Local-energy lower bounds in the S sector of charges −1, −1, +4 with masses 6, 1, 6

Particles 1, 2 and 3 have charges −1, −1, +4 and masses 6, 1, 6, and move in continuous space. With ħ = 1,
H = p₁²/12 + p₂²/2 + p₃²/12 − 4/r₁ − 4/r₂ + 1/r₁₂,
where r₁ and r₂ are measured from particle 3 and p₃ = −p₁ − p₂.
The S sector has L = 0 and even parity. Its continuum starts at E∞ = −24, the 1s energy of the pair (1, 3), whose reduced mass is 3. Bound the bottom E₁ of its spectrum from below without knowing any higher level, with gaps relative to the binding energy B = E∞ − E₁.

Bounds and the final range are rounded outwards (lower ends down, upper ends up). Gaps come from the printed numbers.

Barta's inequality. Take φ = exp(−S), which needn't be normalizable. Writing ψ = φf gives ⟨H⟩ = ∫ |φ|² Σᵢ|∇ᵢf|²/(2mᵢ) + ⟨Hφ/φ⟩, so E₁ is at least the infimum of the local energy Hφ/φ = V + Σᵢ(ΔᵢS − |∇ᵢS|²)/(2mᵢ). The poles of the potential V cancel if S's slope in each distance is exactly that pair's reduced mass times its attraction, here 3 × 4, (6/7) × 4 and −(6/7) × 1. That gives S₀ = 12r₁ + (24/7)r₂ − (6/7)r₁₂ and, with θᵢ the angle at particle i,
Hφ/φ = −219/7 + (12/7) cos θ₁ + (144/49) cos θ₂ − (48/7) cos θ₃.
This is least on a straight line, since a stationary triangle would need all three cosines' coefficients to share a strict sign. With particle 1, 2 or 3 in the middle it is −1809/49, −1929/49 or −969/49, so E₁ ≥ −1929/49. Dropping the repulsion and p₃² gives −56, which is worse. From above, 140 Hylleraas terms give E₁ ≤ −28.1892, which sets the scale B ≈ 4.189.

Cubic corrections. Take S = S₀ + P/(ℓ² + r₁² + r₂²) with ℓ = 0.5, where the cubic P leaves those slopes unchanged wherever two particles meet. Hφ/φ is concave in P, so the best P solves a convex problem. Its terms were dropped one at a time, always the one least missed on a sample of triangles. The table admits them in the reverse order, and gives the best bound so far:
term added | E₁ ≥ | gap/B
r₁₂² | −1929/49 | 2.7
r₁³ | −39.2 | 2.6
r₂³ | −34.34 | 1.5
r₂(r₁² − r₁₂²) | −32.02 | 0.91
[r₁r₂(r₁ + r₂ − r₁₂) + r₁₂(r₁² + r₂²)/2] | −31.96 | 0.90
r₁₂³ | −31.95 | 0.90
r₁(r₂² − r₁₂²) | −30.91 | 0.65
r₁² | −30.68 | 0.59
r₂² | −30.66 | 0.59
r₁₂(r₁² − r₂²) | −30.63 | 0.58
With all the terms, ℓ = 0.06 gives −32.05, ℓ = 0.2 gives −30.97 and ℓ = 1 gives −31.13.

Certificates. Clearing denominators turns Hφ/φ − E into a polynomial of degree 11, and its Bernstein coefficients are checked to be nonnegative on boxes of size and shape that cover all triangles, however large. With P's coefficients rounded, which can cost a little,
P = 0.77r₁₂² − 2.7r₁³ − 2.1r₂³ proves E₁ ≥ −34.35;
P = 0.69r₁₂² − 2r₁³ − 0.96r₂³ − 0.85r₂(r₁² − r₁₂²) proves E₁ ≥ −32.03;
P = 0.387r₁² + 0.665r₁₂² − 3.61r₁³ − 1.84r₂³ − 0.909r₁₂³ − 1.09r₁(r₂² − r₁₂²) − 1.63r₂(r₁² − r₁₂²) + 1.67[r₁r₂(r₁ + r₂ − r₁₂) + r₁₂(r₁² + r₂²)/2] proves E₁ ≥ −30.69. On a few triangles, the local energy of S₀ compares as follows with that for the last P, whose three parts use the unrounded slopes:
r₁, r₂, r₁₂ | Hφ/φ for S₀ | S's three slopes | V | terms linear in S | quadratic term | Hφ/φ
0.2, 0.4, 0.2 | −36.9 | 11.7, 2.17, 0.339 | −25.00 | 27.76 | −29.74 | −26.98
0.2, 1, 0.8 | −36.9 | 12.0, 1.17, 1.32 | −22.8 | 23.1 | −27.0 | −26.7
0.2, 1, 1.2 | −19.8 | 12.0, 1.25, 1.19 | −23.2 | 21.8 | −27.1 | −28.5
0.4, 0.2, 0.2 | −39.4 | 9.61, 3.39, 0.243 | −25.0 | 29.7 | −27.1 | −22.4
0.4, 0.6, 0.8 | −25.8 | 10.4, 2.08, 1.24 | −15.4 | 11.6 | −24.5 | −28.3
0.4, 2, 2 | −28.9 | 12.0, 1.22, 1.11 | −11.5 | 11.1 | −27.3 | −27.7
0.6, 0.8, 1 | −27.9 | 9.88, 2.22, 1.18 | −10.7 | 7.9 | −23.2 | −26.0
1, 0.4, 0.8 | −35.1 | 7.95, 4.10, 0.850 | −12.8 | 15.8 | −24.2 | −21.2

What holds the cubic bound down at ℓ = 0.5. The dual optimum (uncertified) is a distribution over the triangles where Hφ/φ is least. Each row merges nearby triangles and shows the heaviest:
weight | r₁, r₂, r₁₂
51% | 0.181, 0.459, 0.552
27% | 0.017, 0.299, 0.282 (flat)
12% | infinitely large, as 1.00 : 0.66 : 0.34 (flat)
10% | 0.164, ≈ 0, 0.164 (flat)
< 1% | all others

Higher degrees. Take S = S₀ + P/(ℓ² + r₁² + r₂²)ⁿ, with P of degree 2n + 1 and ℓ from a coarse scan:
n | coefficients | ℓ | E₁ ≥ | gap/B | seconds
1 | 10 | 0.5 | −30.63 | 0.58 | 1
2 | 40 | 0.2 | −28.408 | 0.052 | 6
3 | 98 | 0.2 | −28.2201 | 0.0074 | 50
So −28.2201 ≤ E₁ ≤ −28.1892. The binding energy lies between 4.1892 and 4.2201.